Closed-walk bounds for the Γ-matrix Kitaev model on the bilayer square-kagome lattice, K = (3, 3, 1, 1)

Spins 3/2, each with five anticommuting Hermitian matrices Γ that square to 1, sit on the infinite bilayer square-kagome lattice. Its 2D cell has twelve sites (A1 to A4, B1 to B8), and B4(0,1) is B4 shifted by (0,1) cells. Each cell's 30 bonds form four symmetry classes:
class 1, K₁ = 3: A1–B1, A1–B2, A1–B4(0,1), A1–B5(0,1), A2–B3, A2–B6(0,1), A2–B7, A2–B8(0,1), A3–B1, A3–B2(−1,0), A3–B4, A3–B5(−1,0), A4–B3(−1,0), A4–B6, A4–B7, A4–B8(−1,0) (in a layer, making separate nets)
class 2, K₂ = 3: B1–B2, B1–B4, B2–B5, B3–B7, B3–B8, B4–B5, B6–B7, B6–B8 (in a layer, making squares)
class 3, K₃ = 1: A1–A2, A3–A4 (rungs, making dimers)
class 4, K₄ = 1: B1–B7, B2–B3, B4–B6, B5–B8 (rungs, making dimers)
A site uses a different Γ for each of its bonds in H = Σ K ΓᵢΓⱼ. Bound the ground-state energy per site, e, without assuming a flux sector.

Bounds are rounded outwards (lower ones down, upper ones up). Gaps come from the printed bounds.

Kitaev's mapping turns H into free Majorana fermions with conserved bond signs uᵢⱼ = −uⱼᵢ = ±1. For the best signs, e = −⟨|ε|⟩/2, averaged over the eigenvalues ε of Mᵢⱼ = iKuᵢⱼ. Row sums show |ε| ≤ 13. The moments μₙ = ⟨εⁿ⟩ count closed walks, and odd loops cancel against their reverses. Let w₁, w₂, w₃ be the mean product of iu around these loops, from −1 (π flux) to 1:
w₁: B1–B2–B5–B4, two squares a cell
w₂: A1–A2–B7–B1, eight squares a cell
w₃: B1–B2–B3–B7, four squares a cell
With ΣK² = 37 at A1 and 37 at B1,
  μ₂ = 37
  μ₄ = 2413 + 108w₁ + 48w₂ + 24w₃
  μ₆ = 184033 + 18144w₁ + 9216w₂ + 4608w₃ + 12636v
where −1 ≤ v ≤ 1 averages the 60 further loops a cell that 6 steps can trace.

Cauchy–Schwarz gives e ≥ −√μ₂/2 ≥ −3.0414. An even polynomial that touches t = |ε| from above at 4 and 9 uses more:
  265680 + 26365t² − 230t⁴ + t⁶ − 158184t = (t − 4)²(t − 9)²(205 + 26t + t²) ≥ 0.
Averaging gives 158184⟨|ε|⟩ ≤ 870228 − 6696w₁ − 1824w₂ − 912w₃ + 12636v, which is at most 892296, at w₁ = −1, w₂ = −1, w₃ = −1 and v = 1. So e ≥ −12393/4394 > −2.8205.

For a trial sector, take u = 1 along each bond as listed, but −1 on A1–B1, A2–B7, B2–B5, B3–B8, A1–A2, A3–A4, B5–B8, A1(0,1)–B2(0,1), A2(0,1)–B6(0,2), A2(0,1)–B7(0,1), A3(0,1)–B1(0,1), A3(0,1)–B4(0,1), A4(0,1)–B3(−1,1), B2(0,1)–B5(0,1) and B6(0,1)–B8(0,1), repeated by (1,1) and (1,−1). Then w₁ = −1, w₂ = −1 and w₃ = −1, and this sector has μ₄ = 2233 and μ₆ = 164053. Hölder's inequality gives e ≤ −√(μ₂³/μ₄)/2 ≤ −2.3813, and polynomials under |ε| of degree 8 and 60 give −2.6400 and −2.7736. An uncertified band sum is −2.7736.

Any even polynomial above |ε| on [0, 13] bounds e from below once every loop is given its worst flux. A linear program picks one of each degree, and Sturm's theorem checks it. The last two columns describe the uncertified optimum, and like the gap they use the loop relations.
degree | loop types | e ≥ | with loop relations | relative gap to −2.7736 | touches at t | w₁, w₂, w₃
2 | 0 | −3.0414 | −3.0414 | 9.7% | 6.1 | –
4 | 3 | −2.9361 | −2.9361 | 5.9% | 5.5, 13.0 | −1, −1, −1
6 | 14 | −2.8203 | −2.8181 | 1.6% | 4.0, 8.8 | −1, −1, −1
8 | 59 | −2.8149 | −2.8069 | 1.2% | 3.8, 8.6, 13.0 | −1, −1, −1
10 | 257 | −2.8123 | −2.7845 | 0.39% | 3.1, 6.8, 9.5 | −1, −1, −1
The 4678 loop relations at degree 10 are among the linear inequalities that follow when two loops' signs fix that of a third.

The best lower bound is the table's entry for degree 10 with loop relations, from a separate polynomial that isn't printed. So −2.7845 ≤ e ≤ −2.7736. At degree 10 with the loop relations, w₁ ≥ −0.68 would force e ≥ −2.7734, so over 84% of those squares have π flux; and w₂ ≥ −0.2 would force e ≥ −2.7734, so over 60% of those squares have π flux; and w₃ ≥ −0.12 would force e ≥ −2.7734, so over 56% of those squares have π flux.